The best shape of cluster for the ionic t–V model on the kagome strip at n = 3/5

Spinless fermions move on an infinite one-dimensional lattice with sites A, B, C, D and E in each cell. Each cell's bonds, with the far end's cell offset in brackets, are of three types:
  α (spokes): A–B, A–C, A–D, A–E, with t = 1, V = 1.5
  β (edges): B–D, C–E, with t = 0.5, V = 0.75
  γ (edges): D–B(1), E–C(1), with t = 0.5, V = 0.75
Coordination numbers are 4 for A, and 3 for B, C, D and E.

  H = Σ_bonds [−t T_ij + V n_i n_j] + Σ_sites ε n_i,

with T_ij = c†_i c_j + h.c. and n_i = c†_i c_i. Here ε = 0.25 on A; ε = −0.25 on B, C, D and E. There are n = 3/5 fermions per site, or 3 per cell, and e is the ground-state energy per site.

Which of these clusters of six sites gives the highest lower bound on e? Sites are named by position, so B1 is site B of cell 1.
  (a) A0 D0 B1 D1 B2 D2
  (b) A0 D0 E0 B1 C1 D1
  (c) B0 D0 A1 B1 D1 B2
  (d) A0 D0 A1 B1 D1 B2
  (e) A0 B0 D0 E0 B1 C1
  (f) A0 B0 D0 A1 B1 C1
  (g) A0 B0 D0 E0 A1 B1
  (h) A0 B0 D0 A1 B1 D1
  (i) A0 B0 C0 D0 E0 B1

Bounds are rounded outwards (lower ones down, upper ones up). Gaps come from the printed numbers.

Averaging a ground state over the lattice's symmetries keeps its energy and gives equivalent terms equal means. The equivalent sites are B ~ C ~ D ~ E. So if a cluster operator h has the same total coefficient, for each type of term, as one cell of H − μ Σ n_i, then 5e − 3μ = ⟨h⟩, which is at least the lowest level λ of h over all sectors of particle number. Each bound has its own best μ, and a cluster's means refer to a mixture of the lowest states of h with the right density. A cell has four α bonds, two β bonds and two γ bonds, so with the sites numbered as listed, equal weights are:
cluster | bonds | shape | weight of a bond (α, β, γ) | of a site (A, B)
(a) | α 12, β 34 56, γ 23 45 | path | 4, 1, 1 | 1, 4/5
(b) | α 12 13, β 46, γ 24 35 | path | 2, 2, 1 | 1, 4/5
(c) | α 34 35, β 12 45, γ 24 56 | triangle, three dangling sites | 2, 1, 1 | 1, 4/5
(d) | α 12 34 35, β 45, γ 24 56 | triangle, three dangling sites | 4/3, 2, 1 | 1/2, 1
(e) | α 12 13 14, β 23, γ 35 46 | triangle, three dangling sites | 4/3, 2, 1 | 1, 4/5
(f) | α 12 13 45 46, β 23, γ 35 | triangle, three dangling sites | 1, 2, 2 | 1/2, 1
(g) | α 12 13 14 56, β 23, γ 36 | triangle, three dangling sites | 1, 2, 2 | 1/2, 1
(h) | α 12 13 45 46, β 23 56, γ 35 | two triangles | 1, 1, 2 | 1/2, 1
(i) | α 12 13 14 15, β 24 35, γ 46 | two triangles, one dangling site | 1, 1, 2 | 1, 4/5

Upper bounds come from trial states. Uncorrelated sites, filled at random so as to minimize just the on-site terms, have energy 0.1875. A Hartree–Fock state with about equal densities on equivalent sites gives e ≤ −0.2181. Matrix-product states of bond dimension 16, 40 and 100 give e ≤ −0.2228, −0.2252 and −0.2255. A gap is the distance from a lower bound to −0.2255, relative to the energy 0.1875 + 0.2255 = 0.4130 gained over the uncorrelated sites.

Each bound is at its best μ. N lists the particle numbers in one optimal mixture, with uncertified probabilities.
cluster | equal weights | optimized weights | gap | N | seconds
(a) | −0.9101 | −0.7851 | 135% | 3 (0.381), 4 (0.570), 5 (0.048), others (0.001) | 0.2
(b) | −0.6192 | −0.5304 | 74% | 3 (0.34), 4 (0.66) | 0.1
(c) | −0.6213 | −0.3878 | 39% | 3 (0.31), 4 (0.69) | 0.2
(d) | −0.5882 | −0.3739 | 36% | 3 (0.75), 4 (0.25) | 0.1
(e) | −0.5074 | −0.2983 | 18% | 3 (0.31), 4 (0.69) | 0.1
(f) | −0.5349 | −0.3696 | 35% | 3 (0.76), 4 (0.24) | 0.1
(g) | −0.5371 | −0.3016 | 18% | 3 (0.75), 4 (0.25) | 0.1
(h) | −0.4431 | −0.3689 | 35% | 3 (0.76), 4 (0.24) | <0.1
(i) | −0.3985 | −0.2702 | 11% | 3 (0.50), 4 (0.31), 5 (0.19) | 0.1

Cluster (i) is best either way. Reweighting helps (g) most, by 0.2355.

The weights of (a), at μ = 2.91, round to
  h = −4 T_12 − T_34 − T_23 + 6 n_1 n_2 + 1.5 n_3 n_4 + 1.5 n_2 n_3 − 2.66 n_1 − 6.59 n_2 − 3.57 n_3 − 2.48 n_4.
With 0, 1, 2, … fermions the lowest levels are about 0.00, −9.21, −12.654, −12.658, −12.658, −12.658, −6.30. The proved minimum gives e ≥ [−12.6583 + 2.91 × 3]/5 ≥ −0.7857. A separate certificate, not shown, has less rounded coefficients, and its own minimum over all particle numbers gives −0.7851.

The weights of (e), at μ = 2.29, round to
  h = −1.32 T_12 − 1.37 T_13 − 1.31 T_14 − T_23 − 0.22 T_35 − 0.78 T_46 + 2.28 n_1 n_2 + 2.38 n_1 n_3 + 1.34 n_1 n_4 + 1.5 n_2 n_3 + 0.24 n_3 n_5 + 1.26 n_4 n_6 − 2.04 n_1 − 2.75 n_2 − 3.26 n_3 − 2.06 n_4 − 0.36 n_5 − 1.73 n_6.
The levels are about 0.00, −5.35, −7.94, −8.362, −8.363, −8.26, −3.20. The proved minimum gives e ≥ [−8.3630 + 2.29 × 3]/5 = −0.2986. A separate certificate with less rounded coefficients gives −0.2983.

For (i), at μ = 2.47, h is the sum over rows of the coefficient times the average of the operators.
operators | equal share | mean at equal shares (uncertified) | optimized coefficient, rounded
T_ij on α bonds, total −4:
  T_12 | 1/4 | 0.47 | −0.64
  T_13, T_15 | 1/2 | 0.42 | −2.26
  T_14 | 1/4 | 0.21 | −1.1
T_ij on β bonds, total −1:
  T_24 | 1/2 | 0.35 | −0.13
  T_35 | 1/2 | 0.18 | −0.87
n_i n_j on α bonds, total 6:
  n_1 n_2 | 1/4 | 0.11 | 1.59
  n_1 n_3, n_1 n_5 | 1/2 | 0.10 | 2.44
  n_1 n_4 | 1/4 | 0.04 | 1.97
n_i n_j on β bonds, total 1.5:
  n_2 n_4 | 1/2 | 0.24 | 1.17
  n_3 n_5 | 1/2 | 0.62 | 0.33
n_i on B, C, D and E, total −10.88:
  n_2 | 1/5 | 0.87 | −1.61
  n_3, n_5 | 2/5 | 0.79 | −2.89
  n_4 | 1/5 | 0.31 | −4.1
  n_6 | 1/5 | 0.75 | −2.28
The terms that leave no choice add −T_46 + 1.5 n_4 n_6 − 2.22 n_1.
The levels are about 0.00, −5.13, −8.09, −8.761, −8.760, −8.762, −4.10. The proved minimum gives e ≥ [−8.7618 + 2.47 × 3]/5 ≥ −0.2704. A separate certificate with less rounded coefficients gives −0.2702. Equal weights let ⟨n_2⟩ exceed ⟨n_4⟩ by 0.56, and the optimum brings both to about 0.69.

The gap 0.0447 of (i) splits among the terms of H by the difference of their uncertified means:
term | coefficient per site | mean in the bound | in the best trial state | part of the gap
T_ij on α bonds | −0.8 | 0.4125 | 0.3936 | 0.015
T_ij on β bonds | −0.2 | 0.3839 | 0.3518 | 0.006
T_ij on γ bonds | −0.2 | 0.5752 | 0.4460 | 0.026
n_i n_j on α bonds | 1.2 | 0.1046 | 0.0944 | −0.012
n_i n_j on β bonds | 0.3 | 0.4513 | 0.4583 | 0.002
n_i n_j on γ bonds | 0.3 | 0.3911 | 0.4246 | 0.010
n_i on A | 0.05 | 0.2344 | 0.2071 | −0.001
n_i on B, C, D and E | −0.2 | 0.6914 | 0.6982 | −0.001

Two shapes can share H, each adding its own λ. Pairing (i) with (h) gives −0.2681, and pairing it with (a), (b), (c), (d), (e), (f) or (g) gains nothing at this precision.

Result: −0.2681 ≤ e ≤ −0.2255, a gap of 10%. The lower bound comes from pairing (i) with (h), by a separate certificate that is not shown. The best mean-field energy found, −0.2181, is too high by 0.0074 to 0.0500.

With V set to zero, the optimized bounds become (a) −1.0252, (b) −0.8926, (c) −0.7535, (d) −0.7405, (e) −0.6957, (f) −0.7380, (g) −0.7043, (h) −0.7367 and (i) −0.6859, so the lead is unchanged.